Bounds from concavity in the Kondo–Hubbard model on the ladder with decorated rungs at n = 1

Spin-½ electrons move on an infinite one-dimensional lattice with sites A, B and C in each cell. Each site i also has a localized spin ½, labelled i′. Each cell's bonds, with the far end's cell offset in brackets, are of two types:
  α (legs): A–A(1), C–C(1), with t = 1
  β (rungs): A–B, B–C, with t = 0.5
Coordination numbers are 3 for A and C, and 2 for B.

  H = −Σ_bonds t T_ij + Σ_sites [(U/2) q_i² + J_K S_i·S_i′],

with T_ij = Σ_σ (c†_iσ c_jσ + h.c.), q_i = n_i − 1 and S_i the spin at i. Here U = 8 and J_K = −4. There is n = 1 electron per site, and e is the ground-state energy per site. Let x = 0.5 be the hopping on the β bonds. What do energy bounds at other values of x prove about w = ⟨∂H/∂x⟩ per site, in any ground state at x = 0.5?

Bounds on e and w are rounded outwards (lower ones down, upper ones up). Gaps come from the printed numbers.

Here w = −(2/3)⟨T_ij on β bonds⟩, averaged over equivalent terms. The ground state at x = 0.5 is a trial state at any other x, so e(x) ≤ e(0.5) + (x − 0.5)w. A lower bound at a larger x therefore limits w from below, and one at a smaller x from above.

Lower bounds come from Anderson's argument. In a symmetry-averaged state equivalent terms have equal means, so one cell of H has the same mean as any cluster operator h with the same total coefficient for each type of term. That mean is at least the lowest level of h over all particle numbers. The equivalent sites are A ~ C. The coefficients are optimized on the sites A0 B0 A1, and then on A0 A1 B1 C1 A2, there with T_ij and S_i·S_j allowed on further pairs, in 5 s a point. Sites are named by position, so B1 is site B of cell 1. Upper bounds are from matrix-product states of bond dimension up to 56. The gap between the two is given relative to the energy that the upper bound gains over uncorrelated sites, filled at random so as to minimize just the on-site terms.

At x = 0.5, with sites numbered from 1 as listed, the coefficients on three sites round to
  h = −2 T_13 − T_12 − 5.36 S_1·S_1′ − 2.64 S_3·S_3′ − 4 S_2·S_2′ + 9.35 q_1² − 1.35 q_3² + 4 q_2².
With 0, 1, 2, … electrons the lowest levels are about 12.00, 0.81, −4.221, −4.219, −4.221, 0.81, 12.00. The proved minimum gives e ≥ −4.2209/3 ≥ −1.4070. A separate certificate, not shown, has less rounded coefficients, and its own minimum over all particle numbers gives −1.4063.

At x = 1, the coefficients on three sites round to
  h = −2 T_13 − 2 T_12 − 5.34 S_1·S_1′ − 2.66 S_3·S_3′ − 4 S_2·S_2′ + 9.16 q_1² − 1.16 q_3² + 4 q_2².
The levels are about 12.00, 0.55, −4.622, −4.626, −4.622, 0.55, 12.00. The proved minimum gives e ≥ −4.6263/3 = −1.5421.

The table's other lower bounds, including all those on 5 sites, come from separate certificates that are not shown. Unless stated otherwise, what follows uses the better lower bound in each row.
x | lower bound, 3 sites | lower bound, 5 sites | upper bound | uncorrelated sites | gap
0 | −1.3744 | −1.1782 | – | – | –
0.125 | −1.3761 | −1.1799 | – | – | –
0.25 | −1.3814 | −1.1852 | −1.1579 | −1.0000 | 17%
0.375 | −1.3911 | −1.1949 | – | – | –
0.5 | −1.4063 | −1.2099 | −1.1835 | −1.0000 | 14%
0.75 | −1.4581 | −1.2578 | – | – | –
1 | −1.5421 | −1.3285 | −1.2903 | −1.0000 | 13%
1.5 | −1.8012 | −1.5317 | – | – | –
2 | −2.1611 | −1.7993 | – | – | –

The chords from x = 0.5 are:
  to 0: w ≤ (−1.1835 + 1.1782)/0.5 ≤ −0.010
  to 0.125: w ≤ (−1.1835 + 1.1799)/0.375 ≤ −0.009
  to 0.25: w ≤ (−1.1835 + 1.1852)/0.25 ≤ 0.007
  to 0.375: w ≤ (−1.1835 + 1.1949)/0.125 ≤ 0.092
  to 0.75: w ≥ (−1.2578 + 1.1835)/0.25 ≥ −0.298
  to 1: w ≥ (−1.3285 + 1.1835)/0.5 ≥ −0.290
  to 1.5: w ≥ (−1.5317 + 1.1835) ≥ −0.349
  to 2: w ≥ (−1.7993 + 1.1835)/1.5 ≥ −0.411
So −0.290 ≤ w ≤ −0.010, from x = 1 and 0. The trial state has −0.132 (uncertified). With three sites the range is −0.618 to 0.382. The short chord to 0.75 is not the best, and over so small a step the gap 0.0264 amounts to 0.11 in w.

At x = 0.25 the best chords go to 0.75 and 0: w ≥ (−1.2578 + 1.1579)/0.5 ≥ −0.200 and w ≤ (−1.1579 + 1.1782)/0.25 ≤ 0.082, against −0.048 in the trial state.
At x = 1 the best chords go to 1.5 and 0.5: w ≥ (−1.5317 + 1.2903)/0.5 ≥ −0.483 and w ≤ (−1.2903 + 1.2099)/0.5 ≤ −0.160, against −0.296 in the trial state.
These two ranges overlap, so they do not prove that w changes at all. Concavity also fills in the table: e(0.625) is at least the average of −1.2099 and −1.2578, so at least −1.2339, and at most −1.1835 + 0.125 × (−0.010) ≤ −1.1847.